Bottom of the lowest band, from local energies, in a body-centred tetragonal lattice with space group I4₁

A particle in the infinite continuum has H = −∇² + V, where

V = −1.5 C₁ + 0.6 C₂
C₁ = cos x cos z − cos y sin z
C₂ = cos(2x − y) cos z + cos(x + 2y) sin z

The coordinates are the phases bᵢ·r of the conventional cell's reciprocal basis, so ∇² = ∂x² + ∂y² + 0.75∂z², with energies in units of ħ²b₁²/2m. Reciprocal vectors G = (h, j, l) have integer entries with h + j + l even, and |G|² = h² + j² + 0.75l². Bound the least energy E₀, which is measured from V's mean.

Bounds are rounded outwards (lower ones down, upper ones up). Percentages come from the printed numbers.

Term by term V ≥ −(1.5×2 + 0.6×2) = −4.2, and subdividing the cell proves V ≥ v = −2.38. To improve on E₀ ≥ −2.38, write H = (∇ + ∇S)†·(∇ + ∇S) + ε, with S real and periodic. Here ε = V + ∇²S − |∇S|² is the local energy of exp(−S). The first term is nonnegative and annihilates exp(−S), so min ε ≤ E₀ ≤ max ε (Barta).

Build S from C₁ and C₂. Each symmetrized wave C below has −∇²C = tC, so its coefficient in ∇Cᵢ·∇Cⱼ is that in CᵢCⱼ times (tᵢ + tⱼ − t)/2.

wave | t | size at most
C₁ | 1.75 | 2
C₂ | 5.75 | 2
C₃ = sin x sin y | 2 | 1
C₄ = cos 2x + cos 2y | 4 | 2
C₅ = cos x cos y cos 2z | 5 | 1
C₆ = cos x cos y sin 2z | 5 | 1
C₇ = cos 2x cos 2z − cos 2y cos 2z | 7 | 2
C₈ = cos 2x sin 2z − cos 2y sin 2z | 7 | 2
C₉ = cos(3x − y) − cos(x + 3y) | 10 | 2
C₁₀ = sin 2x sin 2y sin 2z | 11 | 1
C₁₁ = cos(3x + y) sin 2z + cos(x − 3y) sin 2z | 13 | 2
C₁₂ = cos(3x − y) cos 2z + cos(x + 3y) cos 2z | 13 | 2
C₁₃ = cos(4x − 2y) + cos(2x + 4y) | 20 | 2
C₁₄ = cos(4x − 2y) cos 2z − cos(2x + 4y) cos 2z | 23 | 2

C₁² = 1/2 + (1/4) C₄ − C₆ + (1/4) C₇, so |∇C₁|² = 7/8 − (1/16) C₄ + (3/4) C₆ − (7/16) C₇
C₁C₂ = (1/2) C₃ + (1/2) C₅ − (1/4) C₈ + (1/4) C₉ − (1/2) C₁₀ + (1/4) C₁₂, so ∇C₁·∇C₂ = (11/8) C₃ + (5/8) C₅ − (1/16) C₈ − (5/16) C₉ + (7/8) C₁₀ − (11/16) C₁₂
C₂² = 1/2 + (1/2) C₁₁ + (1/4) C₁₃ + (1/4) C₁₄, so |∇C₂|² = 23/8 − (3/8) C₁₁ − (17/16) C₁₃ − (23/16) C₁₄

For S = s₁C₁ + s₂C₂, ε has mean −0.875 s₁² − 2.875 s₂², and its terms include C₁ times −1.5 − 1.75 s₁ and C₂ times 0.6 − 5.75 s₂.

The coefficients −6/7 and 12/115 would make ∇²S cancel V. Tuned for a term-by-term estimate, S = −0.47 C₁ + 0.1 C₂ gives
ε = −0.2220375 − 0.6775 C₁ + 0.025 C₂ + 0.12925 C₃ + 0.01380625 C₄ + 0.05875 C₅ − 0.165675 C₆ + 0.09664375 C₇ − 0.005875 C₈ − 0.029375 C₉ + 0.08225 C₁₀ + 0.00375 C₁₁ − 0.064625 C₁₂ + 0.010625 C₁₃ + 0.014375 C₁₄.
The waves add up to at most 2.3191 in size, so E₀ ≥ −2.542, which is no better than v.

Tuned for the true minimum, S = −0.54 C₁ + 0.083 C₂ gives
ε = −0.274955875 − 0.555 C₁ + 0.12275 C₂ + 0.123255 C₃ + 0.018225 C₄ + 0.056025 C₅ − 0.2187 C₆ + 0.127575 C₇ − 0.0056025 C₈ − 0.0280125 C₉ + 0.078435 C₁₀ + 0.002583375 C₁₁ − 0.0616275 C₁₂ + 0.0073195625 C₁₃ + 0.0099029375 C₁₄.
Subdivision proves −0.925 ≤ ε ≤ 0.81 everywhere.

Since min ε is concave in S, it can be maximized numerically, and then proved by subdivision. The listed waves join S in order of their terms' sizes in the last ε above. The shortfall is measured from the upper end of −0.5709 ≤ E₀ ≤ −0.5708, which Ritz's method and a Schur complement give in 447 fully symmetric functions (the ground state is positive, so it has that symmetry).

waves in S | rounded coefficients of C₁, C₂ | E₀ ≥ | relative shortfall | time
C₁ and C₂ | −0.55, 0.082 | −0.925 | 62% | 74 ms
+ C₆, C₇ | −0.65, 0.089 | −0.811 | 42% | 0.4 s
+ C₃, C₁₀, C₁₂ | −0.71, 0.091 | −0.705 | 24% | 1.5 s
+ C₄, C₅, C₈, C₉, C₁₁, C₁₃, C₁₄ | −0.69, 0.096 | −0.638 | 12% | 0.7 s
+ 14 more from the previous row's ε | −0.74, 0.091 | −0.604 | 5.8% | 1.0 s

Add one wave to C₁ and C₂ and optimize again, for six of the twelve others. C₃ with a rounded coefficient of 0.069 gives E₀ ≥ −0.896 (removing 8.2% of the shortfall), C₅ with 0.024 gives −0.877 (14%), C₇ with 0.019 gives −0.827 (28%) and C₁₂ with −0.0040 gives −0.897 (7.9%). C₆ and C₁₀ each remove little or nothing.

Second-order perturbation theory gives −1.5²×(1/2)/1.75 − 0.6²×(1/2)/5.75 ≈ −0.6742, which is provably too low, by about 18% of |E₀|.